Orientation of ²³Na¹¹⁵In in 150 kV/cm and 3 GW/cm²

Treat ²³Na¹¹⁵In as a rigid linear rotor with B = 2.501 GHz. A static field of 150 kV/cm acts on its dipole of 1.55 D, and a nonresonant laser of 3 GW/cm², polarized along that field, acts on its polarizability anisotropy of 30 Å³ (B3LYP/def2-TZVPPD). The coupling is 0.5034 GHz per D·kV/cm and 0.3163 GHz per Å³·GW/cm². In units of B, rounded, with constants dropped and nuclear spin ignored,

H = J² − 46.8 cos θ − 11.4 cos²θ,

where θ is the angle between axis and field. The angular momentum J has projection M = 0 on the field. Bound the lowest energy E in this sector, and its ⟨cos θ⟩. All claims are about this model, not about experiment.

Bounds, including derived ones and the tabulated min U and max U, are rounded outwards (lower ones down, upper ones up). Slacks come from the printed numbers.

Put c = cos θ and write the state's θ dependence as f(c). Then H takes f to −(1 − c²)f″ + 2cf′ + (−46.8c − 11.4c²)f. Dropping the derivatives gives E ≥ −58.20, from c = 1. The field-free state f = 1 has ⟨c⟩ = 0 and ⟨c²⟩ = 1/3, so E ≤ −3.80.

For f = exp(∫W dc) the local energy is

U = −46.8c − 11.4c² + 2cW − (1 − c²)(W′ + W²),

and Barta's inequalities put E between its least and greatest values on [−1, 1]. The least is concave in W, so finding a good polynomial W is a convex problem.

W = 5.56 gives U = −30.9136 − 35.68c + 19.5136c², with minimum −47.224 at c = 0.91.

W = 6.4424 − 0.8843c gives U ≈ −40.62022 − 22.52117c + 26.66963c² − 11.39403c³ + 0.78199c⁴, with minima −47.0839 at c = 0.83 and −47.0838 at c = 1.

W = 6.81933 − 1.66315c + 0.40734c² gives U ≈ −44.8401116 − 11.2928826c + 21.792172c² − 19.6988423c³ + 8.1557138c⁴ − 1.354935c⁵ + 0.1659259c⁶, with minima −47.073777 at c = 0.72 and −47.073782 at c = 0.95.

In the table, Ritz's upper bound uses a polynomial f of one degree more than W. Degree 25 gives E ≤ −47.07290824, which is 43.3 below the field-free state's energy. Slack is the distance from min U up to that bound, relative to 43.3. The moments are those of the dual optimum, an uncertified distribution on the lowest points of U.

degree of W | min U | slack | max U | Ritz | ⟨c⟩ | ⟨c²⟩ | time
0 | −47.23 | 0.36% | 25 | −31 | 0.914 | 0.836 | 30 ms
1 | −47.084 | 0.026% | 21 | −41.4 | 0.913 | 0.840 | 50 ms
2 | −47.07379 | 0.0020% | 18 | −45.2 | 0.913 | 0.840 | 80 ms
3 | −47.07302 | 0.00026% | 15 | −46.59 | 0.913 | 0.840 | 100 ms
5 | −47.0729107 | 5.7×10⁻⁶% | 11 | −47.059 | 0.913 | 0.840 | 200 ms

The state of degree 25 has ⟨c⟩ = 0.913 and ⟨c²⟩ = 0.840. Altogether −47.0729107 ≤ E ≤ −47.07290824, or about −117.7 GHz for ²³Na¹¹⁵In. Barta's lower bound is closer than Ritz's upper one in every row. The constant W = 46.8/2 would make U flat, and the bound exact, if the cos²θ coupling were W² ≈ 548 in place of 11.4.

E is concave in the coupling x = 46.8 of cos θ, with slope −⟨cos θ⟩. Lower bounds on either side (each from its own W), with the Ritz bound at x (rounded up), therefore enclose the slope. W of degree 0 gives E ≥ −38.12 at x = 36.8 and E ≥ −56.4 at 56.8, so (−38.12 + 47.07)/10 ≤ ⟨cos θ⟩ ≤ (−47.07 + 56.4)/10, or 0.895 ≤ ⟨cos θ⟩ ≤ 0.933. W of degree 1 gives E ≥ −44.349 at x = 43.8 and E ≥ −49.826 at 49.8, so (−44.349 + 47.072)/3 ≤ ⟨cos θ⟩ ≤ (−47.072 + 49.826)/3, or 0.907 ≤ ⟨cos θ⟩ ≤ 0.918. W of degree 5 gives E ≥ −46.981642 at x = 46.7 and E ≥ −47.164187 at 46.9, so (−46.981642 + 47.072908)/0.1 ≤ ⟨cos θ⟩ ≤ (−47.072908 + 47.164187)/0.1, or 0.91266 ≤ ⟨cos θ⟩ ≤ 0.91279. The mean dipole of ²³Na¹¹⁵In along the field is between 1.41462 and 1.41483 D.

Gaps and ratios use the printed bounds unless stated. Intermediate decimals and uncertified values are each rounded from full precision. The final lower bound is the table's at degree 5.